Moment hierarchy for the spin-1/2 Heisenberg model on a bond-depleted body-centred cubic lattice, J = (1, −0.4, 0.8)

Spins 1/2 sit on an infinite body-centred cubic lattice with 1/12 of its bonds removed. Its 3D cell has three sites (A1, A2, B), and A2(0,0,−1) is A2 shifted by (0,0,−1) cells. Each cell's eleven bonds form three symmetry classes:
class 1, J₁ = 1: A1–A2, A1–A2(0,0,−1), A1–A2(0,−1,−1) (making sheets)
class 2, J₂ = −0.4: A1–B, A1–B(0,−1,0), A1–B(0,−1,−1), A2–B(1,0,0), A2–B(1,−1,0), A2–B(1,0,1) (making sheets)
class 3, J₃ = 0.8: A1–A1(1,0,0), A2–A2(1,0,0) (making chains)
H = Σ J Sᵢ·Sⱼ counts each bond once, with ħ = 1. Bound the ground-state energy per site, e.

Bounds and proved ranges are rounded outwards (lower ends down, upper ends up), and a tiny safety margin can shift even round values. Gaps and percentages come from the printed numbers.

Let c₁, c₂, c₃ be the means of ⟨S·S⟩ over each class. Then e = c₁ − 0.8 c₂ + (8/15)c₃. Adding angular momenta shows −c₂ ≥ −1/4 on a bond, 3c₁ + c₃ ≥ −3/2 on a four-arm star (A1, A2, A1(1,0,0), A2(0,0,−1), A2(0,−1,−1)) and 3c₁ + 2c₃ ≥ −7/4 on a five-arm star (A1, A2, A1(1,0,0), A1(−1,0,0), A2(0,0,−1), A2(0,−1,−1)). Multiplying by 0.8, 2/15 and 0.2 and summing gives e ≥ −0.7500.

Any state bounds e from above. These repeat a unit along the given cell vectors, perhaps with commuting or disjoint gates on top, so that interval arithmetic can evaluate them on the infinite lattice.
optimized unit | repeated by | e ≤
six unentangled spins | (2,0,0) (0,1,0) (0,0,1) | −0.5833
six spins with 22 commuting gates exp(−iθSᶻSᶻ), one a bond, in local axes | (2,0,0) (0,1,0) (0,0,1) | −0.6506
one 16-site and eight 1-site clusters | (2,1,0) (2,−1,0) (0,1,2) | −0.6279
one 16-site and eight 1-site clusters joined by five 4-site gates | (2,1,0) (2,−1,0) (0,1,2) | −0.6473

The matrix ⟨P†Q⟩ over any list of operators is positive semidefinite in every state. A ground state averaged over symmetries keeps its energy, so entries can be equated under translations and 12 point operations, and many vanish or coincide by spin symmetries and time reversal. Optimizing over the remaining entries, or moments, is a semidefinite program, whose dual certificate is verified in interval arithmetic. Lists are centred on A1 and B, with 1 included, and reach is the sum of an operator's sites' distances from the centre, in bonds. For example, with A1, A2, B as sites 0 to 2, the matrix's real part, summed over components, includes
P \ Q | S₀ | S₁ | S₂ | iS₀×S₁ | iS₀×S₂
S₀ | 3/4 | c₁ | c₂ | −c₁ | −c₂
S₁ | c₁ | 3/4 | ⟨S₁·S₂⟩ | c₁ | 0
S₂ | c₂ | ⟨S₁·S₂⟩ | 3/4 | 0 | c₂
iS₀×S₁ | −c₁ | c₁ | 0 | 3/8 − (1/2)c₁ | (1/2)⟨S₁·S₂⟩
iS₀×S₂ | −c₂ | 0 | c₂ | (1/2)⟨S₁·S₂⟩ | 3/8 − (1/2)c₂

rung | operators added (how many at each centre) | moments | e ≥ | relative gap to −0.6506 | uncertified c₁, c₂, c₃ | seconds
1 | Sᵢ to reach 1 (9+7) | 12 | −1.7501 | 169% | −0.75, 0.75, −0.75 | <0.1
2 | Sᵢ to reach 2 (35+31) | 54 | −1.7501 | 169% | −0.75, 0.75, −0.75 | <0.1
3 | Sᵢ·Sⱼ on bonds to reach 3 (58+48) | 216 | −0.7770 | 19% | −0.38, 0.22, −0.42 | <0.1
4 | Sᵢ×Sⱼ on bonds to reach 1 (8+6) | 216 | −0.7061 | 8.5% | −0.35, 0.24, −0.32 | <0.1
5 | rank-2 SᵢSⱼ on bonds to reach 1 (8+6) | 216 | −0.7061 | 8.5% | −0.35, 0.24, −0.32 | <0.1
6 | products of spins two steps apart to reach 2 (162+117) | 1078 | −0.6783 | 4.3% | −0.33, 0.23, −0.30 | 0.6
7 | three-spin products to reach 2 (112+60) | 1078 | −0.6776 | 4.2% | −0.33, 0.23, −0.30 | 1
8 | Sᵢ to reach 3 (91+87); Sᵢ×Sⱼ on bonds to reach 3 (58+48); rank-2 SᵢSⱼ on bonds to reach 3 (58+48); three-spin products to reach 3 (312+228) | 3726 | −0.6696 | 2.9% | −0.32, 0.23, −0.30 | 17
Rank 2 is the symmetric traceless part of the tensor product, and pairs two steps apart get all three products. Three-spin products live on connected triples, as Sᵢ(Sⱼ·Sₖ) and Sᵢ·(Sⱼ×Sₖ). The levels of a four-arm star require 2c₁ + 2c₃ ≥ −1.5, but rungs 1, 2 and 3 have −3.00, −3.00 and −1.60. Rung 4 has −1.34.

Starting from rung 7's −0.6776, each group of operators is either dropped or extended by one shell, and the extensions' gains were used to choose rung 8:
operators | e ≥ if dropped | next reach (how many) | moments | e ≥ if extended
Sᵢ | −0.6779 | 3 (91+87) | 2041 | −0.6724
Sᵢ·Sⱼ on bonds | −0.6781 | 5 (198+186) | 2421 | −0.6765
Sᵢ×Sⱼ on bonds | −0.6776 | 3 (58+48) | 1955 | −0.6743
rank-2 SᵢSⱼ on bonds | −0.6776 | 3 (58+48) | 1955 | −0.6776
products of spins two steps apart | −0.6957 | not run | – | –
three-spin products | −0.6783 | 3 (312+228) | 1955 | −0.6736
Dropping products of spins two steps apart costs most, 0.0181 or 67% of that rung's gap. Of the extensions that were run, that of Sᵢ gains most, 0.0052 or 19% of that rung's gap. Adding Sᵢ·Sⱼ on bonds gained 0.9731 at first, but only 0.0005 of that is lost by dropping them now.

Rung 8 raises the −0.7500 worked out above to −0.6696, with a separate certificate that isn't printed. So −0.6696 ≤ e ≤ −0.6506, which is 0.0673 to 0.0863 below the unentangled state's −0.5833. Quantum Monte Carlo on 1080 sites at temperature 1/40 gives an uncertified −0.6583 ± 0.0001, 59% of the way from the lower bound to the upper. Minimizing and maximizing a mean under rung 7 and e ≤ −0.6506 bounds it too.
symmetry-averaged mean | rung 8, uncertified | best trial state | proved range
c₁ | −0.324 | −0.312 | −0.372 to −0.263
c₂ | 0.234 | 0.232 | ≥ 0.177
c₃ | −0.299 | −0.287 | −0.384 to −0.200
S·S on A1–A2(−1,0,0) (2 steps) | 0.226 | not run | ≥ 0.150
S·S on A1–B(1,0,0) (2 steps) | −0.254 | not run | −0.311 to −0.164
S·S on A1–A2(0,1,0) (3 steps) | −0.216 | not run | −0.387 to 0.055
S·S on A1–B(0,0,1) (3 steps) | 0.235 | not run | not run
S·S on A1–A2(1,1,0) (4 steps) | 0.227 | not run | not run

At other values of J₂, rung 7 and a state with commuting gates, its repeating unit and angles chosen afresh for each row, give these bounds, beside the rung's uncertified means:
J₂ | e ≥ | e ≤ | relative gap | c₁ | c₂ | c₃ | S·S on A1–A2(−1,0,0)
−1 | −0.9643 | −0.9342 | 3.2% | −0.32 | 0.24 | −0.30 | 0.24
−0.8 | −0.8676 | −0.8388 | 3.4% | −0.32 | 0.24 | −0.30 | 0.24
−0.6 | −0.7717 | −0.7442 | 3.7% | −0.33 | 0.24 | −0.30 | 0.23
−0.2 | −0.5872 | −0.5586 | 5.1% | −0.34 | 0.22 | −0.31 | 0.23
0 | −0.5152 | −0.4684 | 10% | −0.35 | 0.00 | −0.31 | 0.22
0.4 | −0.7084 | −0.6701 | 5.7% | −0.32 | −0.29 | −0.29 | 0.23